Ground-state bootstrap of an anharmonic well in a magnetic field

A spinless particle of unit mass and charge moves in ℝ², with ħ = 1, in a uniform field B = 2 across the plane. H = ½(p − A)² + V, with A = ½B(−y, x) and
  V = −2(x² + y²) + 0.5(x² + y²)² + x²y² + 2x.
Bound the ground energy E₀ on both sides.

Bounds, including those on V and trial energies, are rounded outwards (lower ones down, upper ones up). Widths, growth factors and percentages come from the printed numbers, and keep two significant digits.

Expanded,
  H = 0.5p_x² + 0.5p_y² − xp_y + yp_x + 0.5x⁴ + 2x²y² + 0.5y⁴ − 1.5x² − 1.5y² + 2x.
Means are averaged over the symmetry y → −y with complex conjugation. The equations of motion are
  i[H, x] = p_x + y
  i[H, y] = p_y − x
  i[H, p_x] = p_y − 2x³ − 4xy² + 3x − 2
  i[H, p_y] = −p_x − 4x²y − 2y³ + 3y
and stationarity gives
  O = y: ⟨p_y⟩ − ⟨x⟩ = 0
  O = p_x: ⟨p_y⟩ − 2⟨x³⟩ − 4⟨xy²⟩ + 3⟨x⟩ − 2 = 0
  O = xy: ⟨xp_y⟩ + ⟨yp_x⟩ − ⟨x²⟩ + ⟨y²⟩ = 0
  O = xp_x: ⟨p_x²⟩ + ⟨xp_y⟩ + ⟨yp_x⟩ − 2⟨x⁴⟩ − 4⟨x²y²⟩ + 3⟨x²⟩ − 2⟨x⟩ = 0
  O = yp_y: ⟨p_y²⟩ − ⟨xp_y⟩ − ⟨yp_x⟩ − 4⟨x²y²⟩ − 2⟨y⁴⟩ + 3⟨y²⟩ = 0
No operator lowers the ground energy, so ⟨O†[H, O]⟩ ≥ 0:
  O = x − iy: −⟨xp_y⟩ + ⟨yp_x⟩ + ⟨x²⟩ + ⟨y²⟩ + 1 ≥ 0
  O = p_x + ip_y: −⟨p_x²⟩ − ⟨p_y²⟩ + 2⟨x³p_y⟩ − 4⟨x²yp_x⟩ + 4⟨xy²p_y⟩ − 2⟨y³p_x⟩ − 3⟨xp_y⟩ + 3⟨yp_x⟩ + 2⟨p_y⟩ + 5⟨x²⟩ + 5⟨y²⟩ − 3 ≥ 0
  O = p_x − ip_y: ⟨p_x²⟩ + ⟨p_y²⟩ − 2⟨x³p_y⟩ + 4⟨x²yp_x⟩ − 4⟨xy²p_y⟩ + 2⟨y³p_x⟩ + 3⟨xp_y⟩ − 3⟨yp_x⟩ − 2⟨p_y⟩ + 5⟨x²⟩ + 5⟨y²⟩ − 3 ≥ 0
  O = p_x − ix: −⟨p_x²⟩ + ⟨xp_y⟩ − ⟨yp_x⟩ − 2⟨x⁴⟩ − 4⟨x²y²⟩ + 6⟨x²⟩ + 2⟨y²⟩ − 2⟨x⟩ − 1 ≥ 0
  O = p_y − iy: −⟨p_y²⟩ + ⟨xp_y⟩ − ⟨yp_x⟩ − 4⟨x²y²⟩ − 2⟨y⁴⟩ + 2⟨x²⟩ + 6⟨y²⟩ − 1 ≥ 0
Products of x and p are Weyl-ordered.

The lowest Landau level and V ≥ −5.046, which a sum of squares proves, give E₀ ≥ −4.046. With mixed moments, H equals −2.18 + v†Gv, where the positive pivots of G's Gaussian elimination show that it is a sum of squares:
  v = (p_y, ip_x, y², ixy, x², iy, x, 1), G = [0.5, −0.1958, 0, 0.6212, 0, −0.2767, −0.5, 0; −0.1958, 0.5, −0.4474, 0, −0.4486, 0.5, 0.2557, 1.058; 0, −0.4474, 0.5, −0.257, 0.4918, −0.4139, −0.018, −1.099; 0.6212, 0, −0.257, 1.0164, −0.2578, 0.018, −0.5868, 0.608; 0, −0.4486, 0.4918, −0.2578, 0.5, −0.4151, 0, −1.089; −0.2767, 0.5, −0.4139, 0.018, −0.4151, 0.698, 0.3321, 0.9789; −0.5, 0.2557, −0.018, −0.5868, 0, 0.3321, 0.678, 0.2408; 0, 1.058, −1.099, 0.608, −1.089, 0.9789, 0.2408, 2.7124], pivots ≈ 0.50, 0.42, 0.027, 0.10, 0.013, 0.0042, 0.0058, 0.014
So E₀ ≥ −2.18.

By themselves, squares O†O with O above weight 2 add nothing, since their leading terms can't cancel. They count in the rows that impose both ⟨O†O⟩ ≥ 0 and ⟨O†[H, O]⟩ ≥ 0. The weights are 1 for x and y and 2 for each momentum. The table has the least and greatest ⟨H⟩ that the constraints allow, for all O up to a weight, from exactly checked semidefinite duals. The width between them is relative to E₀ − min V ≈ 2.91.

constraints | free moments | lower | upper | width | seconds
squares only | 16 | −2.164 | none | — | 0.02
both, weight 2 | 13 | −2.164 | 0.54 | 0.93 | 0.03
both, weight 3 | 27 | −2.1365 | −1.92 | 0.074 | 0.1
both, weight 4 | 43 | −2.130847 | −2.1292 | 5.7×10⁻⁴ | 0.5
both, weight 5 | 70 | −2.13076238 | −2.1307596 | 9.6×10⁻⁷ | 3

A trial state with 46 oscillator states a mode gives E₀ ≤ −2.13076215. With constraints left out at weight 4, each bound's distance from the opposite end of the best interval, [−2.13076238, −2.13076215], grows by the factor in brackets:

restriction | lower | upper
momenta appear in no product | −2.144 (×160) | 0.48 (×1700)
no product of two momenta | −2.13111 (×4.1) | −2.1251 (×3.6)
no O above weight 2 mixes variables | −2.1334 (×31) | −1.92 (×130)
⟨O†[H, O]⟩ ≥ 0 only to weight 3, stationarity kept | −2.1346 (×45) | −1.98 (×96)
⟨O†O⟩ only to weight 3 | −2.13169 (×11) | −2.085 (×29)

With ⟨H⟩ at most the trial state's energy, the constraints bound other means, beside uncertified values.

mean of | certified at weight 4 | an optimum with squares only
L = xp_y − yp_x | [1.82434, 1.82531] | 1.79
x² + y² | [2.21424, 2.21494] | 2.18
x | [−1.34231, −1.34180] | −1.33
x² − y² | [1.7410, 1.7427] | 1.72
(x² + y²)² | [6.1171, 6.1202] | 5.95

The trial states (x + iy)ᵐ exp(−(x² + y²)/4v) have energies
  m = 0: 0.25/v − 3v + 5v² ≤ 0.216 at v = 0.43
  m = 1: 0.5/v − 1 − 6v + 15v² ≤ 0.165 at v = 0.34
  m = 2: 0.75/v − 2 − 9v + 30v² ≤ 0.500 at v = 0.29
At B = 0, weight 4 and a trial state put the ground energy in [−2.33835, −2.33803], so the diamagnetic shift is in [0.207267, 0.207588]. Keeping the zero-field state adds B²⟨x² + y²⟩/8 ≈ 1.089, which is 420% above the shift's upper bound. In other fields, at weight 4:

B | E₀ | ⟨xp_y − yp_x⟩
1 | [−2.2838, −2.2803] | [0.8796, 0.8820]
3 | [−1.90113, −1.90045] | [2.8472, 2.8482]
4 | [−1.61396, −1.61359] | [3.9369, 3.9375]